Frustrating spins 1/2 on an 11-site fragment of the kagome lattice

All 11 sites have spin s = 1/2. H = Σ J Sᵢ·Sⱼ over 14 bonds:
J = 1 on 1–3, 2–3, 3–5, 8–9, 9–10, 9–11
J = −1 on 4–6, 5–6, 6–7, 6–8
J = x on 1–2, 4–5, 7–8, 10–11
As x rises from 0, bound the first point x* at which the ground state's total spin changes.

Bounds are rounded outwards (lower ones down, upper ones up), and the intercepts and slopes of the states' lines are rounded up. Percentages come from the printed bounds.

Write H = A + xB. For x ≤ 0, Lieb–Mattis applies to the sublattices {1,2,4…8,10,11} and {3,9}, of spins 9×1/2 = 9/2 and 2×1/2 = 1, so S = 7/2. Let E be the lowest energy with S = 7/2, and F that of the other 5 sectors. Certified diagonalization (<0.1 s) gives, at x = 0:
S | multiplets | energy ≥ | slope ⟨B⟩ ≤
1/2 | 132 | −2.915 | 0.483
3/2 | 165 | −3.162 | 0.779
5/2 | 110 | −3.324 | 0.891
7/2 | 44 | −3.443 | 0.950
9/2 | 10 | −1.475 | 0.975
11/2 | 1 | 0.499 | 1.001

Split B into solvable pieces:
  S₁·S₂ ≥ −(1/2)×(1/2 + 1) = −0.75; likewise S₁₀·S₁₁
  S₄·S₅ ≥ −(1/2)×(1/2 + 1) = −0.75; likewise S₇·S₈
So B ≥ −2×0.75 − 2×0.75 = −3. By Weyl, F ≥ −3.324 − 3x while E's state at x = 0 gives E ≤ −3.442 + 0.95x, so x* ≥ 0.118/3.95 ≥ 0.0298.

E and F are concave, so they lie above their chords and below their states' lines ⟨A⟩ + x⟨B⟩. The spin holds while one of E's lines is under F's chords, and has changed once one of F's lines is under E's chords. A coarse scan first finds the spin changed at x = 1, so start there.
x = 1: E ≥ −2.53 with line −3.379 + 0.85x, and F ≥ −3.788 (S = 3/2) with line −1.703 − 2.084x.
  −3.442 + 0.95x minus F's chord is −0.118 at 0 and 1.296 at 1, so x* ≥ 1×0.118/1.414 ≥ 0.083.
  −1.703 − 2.084x minus E's chord is 1.74 at 0 and −1.257 at 1, so x* ≤ 1×1.74/2.997 ≤ 0.59.
x = 0.3: E ≥ −3.16 with line −3.439 + 0.934x, and F ≥ −3.077 (S = 5/2) with line −3.29 + 0.713x.
  [0, 0.3] is safe: at worst, at 0.3, −3.158 < −3.077.
  −3.439 + 0.934x minus F's chord is −0.0818 at 0.3 and 1.283 at 1, so x* ≥ 0.3 + 0.7×0.0818/1.3648 ≥ 0.34.
  −1.703 − 2.084x minus E's chord is 0.8318 at 0.3 and −1.257 at 1, so x* ≤ 0.3 + 0.7×0.8318/2.0888 ≤ 0.58.
x = 0.5: E ≥ −2.975 with line −3.433 + 0.919x, and F ≥ −2.964 (S = 5/2) with line −3.166 + 0.408x.
  [0.3, 0.5] is safe: at worst, at 0.5, −2.973 < −2.964.
  −3.433 + 0.919x minus F's chord is −0.0095 at 0.5 and 1.274 at 1, so x* ≥ 0.5 + 0.5×0.0095/1.2835 ≥ 0.503.
  −3.166 + 0.408x minus E's chord is 0.013 at 0.5 and −0.228 at 1, so x* ≤ 0.5 + 0.5×0.013/0.241 ≤ 0.527.
x = 0.54: E ≥ −2.9379 with line −3.4319 + 0.915x, and F ≥ −2.9617 (S = 3/2) with line −2.7824 − 0.3318x.
  −3.4319 + 0.915x minus F's chord is −0.0104 at 0.5 and 0.0239 at 0.54, so x* ≥ 0.5 + 0.04×0.0104/0.0343 ≥ 0.5121.
  −2.7824 − 0.3318x minus E's chord is 0.0267 at 0.5 and −0.023672 at 0.54, so x* ≤ 0.5 + 0.04×0.0267/0.050372 ≤ 0.5213.
x = 0.515: E ≥ −2.9608 with line −3.4331 + 0.9173x, and F ≥ −2.9572 (S = 5/2) with line −3.1545 + 0.3832x.
  [0.5, 0.515] is safe: at worst, at 0.515, −2.960 < −2.958.
  −3.4331 + 0.9173x minus F's chord is −0.0034905 at 0.515 and 0.023942 at 0.54, so x* ≥ 0.515 + 0.025×0.0034905/0.0274325 ≥ 0.5181.
  −2.7824 − 0.3318x minus E's chord is 0.007523 at 0.515 and −0.023672 at 0.54, so x* ≤ 0.515 + 0.025×0.007523/0.031195 ≤ 0.5211.
x = 0.522: E ≥ −2.9544 with line −3.4327 + 0.9166x, and F ≥ −2.9561 (S = 3/2) with line −2.8081 − 0.2833x.
  −3.4331 + 0.9173x minus F's chord is −0.0034905 at 0.515 and 0.0018306 at 0.522, so x* ≥ 0.515 + 0.007×0.0034905/0.0053211 ≥ 0.5195.
  −2.8081 − 0.2833x minus E's chord is 0.0068005 at 0.515 and −0.0015826 at 0.522, so x* ≤ 0.515 + 0.007×0.0068005/0.0083831 ≤ 0.5207.

So 0.5195 ≤ x* ≤ 0.5207. The width is 0.23% of the lower end, and Weyl's bound reached 5.7% of that end. To first order in x, S = 1/2 would cross at (−2.915 + 3.443)/(0.95 − 0.483) ≈ 1.13. Classical spins start to cant near 0.500. Further diagonalization finds a ground state with S = 3/2 at x = 0.522, 1, 1.5, 2, 3, 5 and 10.